Bazley's bounds for two particles on a sphere around a magnetic monopole, with dipolar repulsion

Two charged particles on a sphere that is pierced evenly by three flux quanta have H = ½(π₁² + π₂²) + V, with V = 50/r³ along the chord r, for unit radius. The π are kinetic momenta, every Landau level is kept, and there is no Zeeman term. E is the second level with total angular momentum 0, whose states are spatially antisymmetric.

Bounds are rounded outwards (lower ones down, upper ones up). Gaps come from the printed numbers.

Write the state as f(r) times the free state in the lowest Landau level. On f, H = 3/2 + K + V, and means ⟨…⟩ have the weight r⁷ on [0, 2]. Here Krᵏ = ¼k(k + 8) rᵏ − k(k + 6) rᵏ⁻², so Kr² = −16 + 5r² and Kr⁴ = −40r² + 12r⁴. ⟨Krᵏ⟩ = 0 and ⟨r⟩ = 16/9 give ⟨r⁻³⟩ = 1/5, ⟨r⁻¹⟩ = 4/7, ⟨r²⟩ = 16/5, ⟨r³⟩ = 64/11, ⟨r⁴⟩ = 32/3, ⟨r⁵⟩ = 256/13, ⟨r⁶⟩ = 256/7, ⟨r⁷⟩ = 1024/15, ⟨r⁸⟩ = 128, ⟨r⁹⟩ = 4096/17 and ⟨r¹¹⟩ = 16384/19.

K has eigenfunctions f₀ = 1, f₁ = 1 − (5/16)r² and f₂ = 1 − (3/4)r² + (21/160)r⁴, at 0, 5 and 12, and ⟨f₁²⟩ = ⟨1 − (5/8)r² + (25/256)r⁴⟩ = 1 − 2 + 25/24 = 1/24 and ⟨f₂²⟩ = ⟨1 − (3/2)r² + (33/40)r⁴ − (63/320)r⁶ + (441/25600)r⁸⟩ = 1 − 24/5 + 44/5 − 36/5 + 441/200 = 1/200. If P projects on the first n, Schwarz's inequality gives Bazley's V ≥ P(PV⁻¹P)⁻¹P. K plus this smaller operator is an n × n matrix with all other levels untouched, so its levels are lower bounds. V⁻¹ = r³/50 needs
⟨f₀|r³|f₀⟩ = ⟨r³⟩ = 64/11
⟨f₀|r³|f₁⟩ = ⟨r³ − (5/16)r⁵⟩ = 64/11 − 80/13 = −48/143
⟨f₁|r³|f₁⟩ = ⟨r³ − (5/8)r⁵ + (25/256)r⁷⟩ = 64/11 − 160/13 + 20/3 = 76/429
⟨f₀|r³|f₂⟩ = ⟨r³ − (3/4)r⁵ + (21/160)r⁷⟩ = 64/11 − 192/13 + 224/25 = 32/3575
⟨f₁|r³|f₂⟩ = ⟨r³ − (17/16)r⁵ + (117/320)r⁷ − (21/512)r⁹⟩ = 64/11 − 272/13 + 624/25 − 168/17 = −1656/60775
⟨f₂|r³|f₂⟩ = ⟨r³ − (3/2)r⁵ + (33/40)r⁷ − (63/320)r⁹ + (441/25600)r¹¹⟩ = 64/11 − 384/13 + 1408/25 − 4032/85 + 7056/475 = 22128/1154725.
Normalized, V⁻¹ ≈ [[0.1164, −0.03289, 0.002532], [−0.03289, 0.08503, −0.03776], [0.002532, −0.03776, 0.07665]], which is inverted before rounding.
For n = 2, inverting and adding K gives [[9.648, 3.732], [3.732, 18.203]], with second eigenvalue 13.9255 + √(4.2775² + 3.732²) ≈ 19.602. Merging all its eigenvalues, 8.249 and 19.602, with the untouched 12, 21, … leaves E − 3/2 ≥ 12.000.
For n = 3, inverting and adding K gives [[9.88037, 4.70556, 1.99145], [4.70556, 22.29273, 8.36235], [1.99145, 8.36235, 29.09919]], with second eigenvalue 17.560 < 21, so E − 3/2 ≥ 17.559.

From above, ⟨1/r³ − (5/16)/r⟩ = 1/5 − 5/28 = 3/140 and ⟨1/r³ − (5/8)/r + (25/256)r⟩ = 1/5 − 5/14 + 25/144 = 83/5040 give the Ritz matrix [[10.000, 5.249], [5.249, 24.762]], with second eigenvalue 17.381 + √(7.381² + 5.249²) ≈ 26.438. Here are the bounds on E − 3/2, with gaps relative to V's shift of this level, about 12.6.
n | lower | upper | gap
2 | 12.000 | 26.438 | 115%
3 | 17.559 | 18.158 | 4.8%
4 | 17.63320 | 17.63381 | 0.0048%
8 | 17.6335089 | 17.6335114 | 2.0×10⁻⁵%
16 | 17.63351001915 | 17.63351001924 | 7.1×10⁻¹⁰%
Altogether 19.13351001915 ≤ E ≤ 19.13351001924.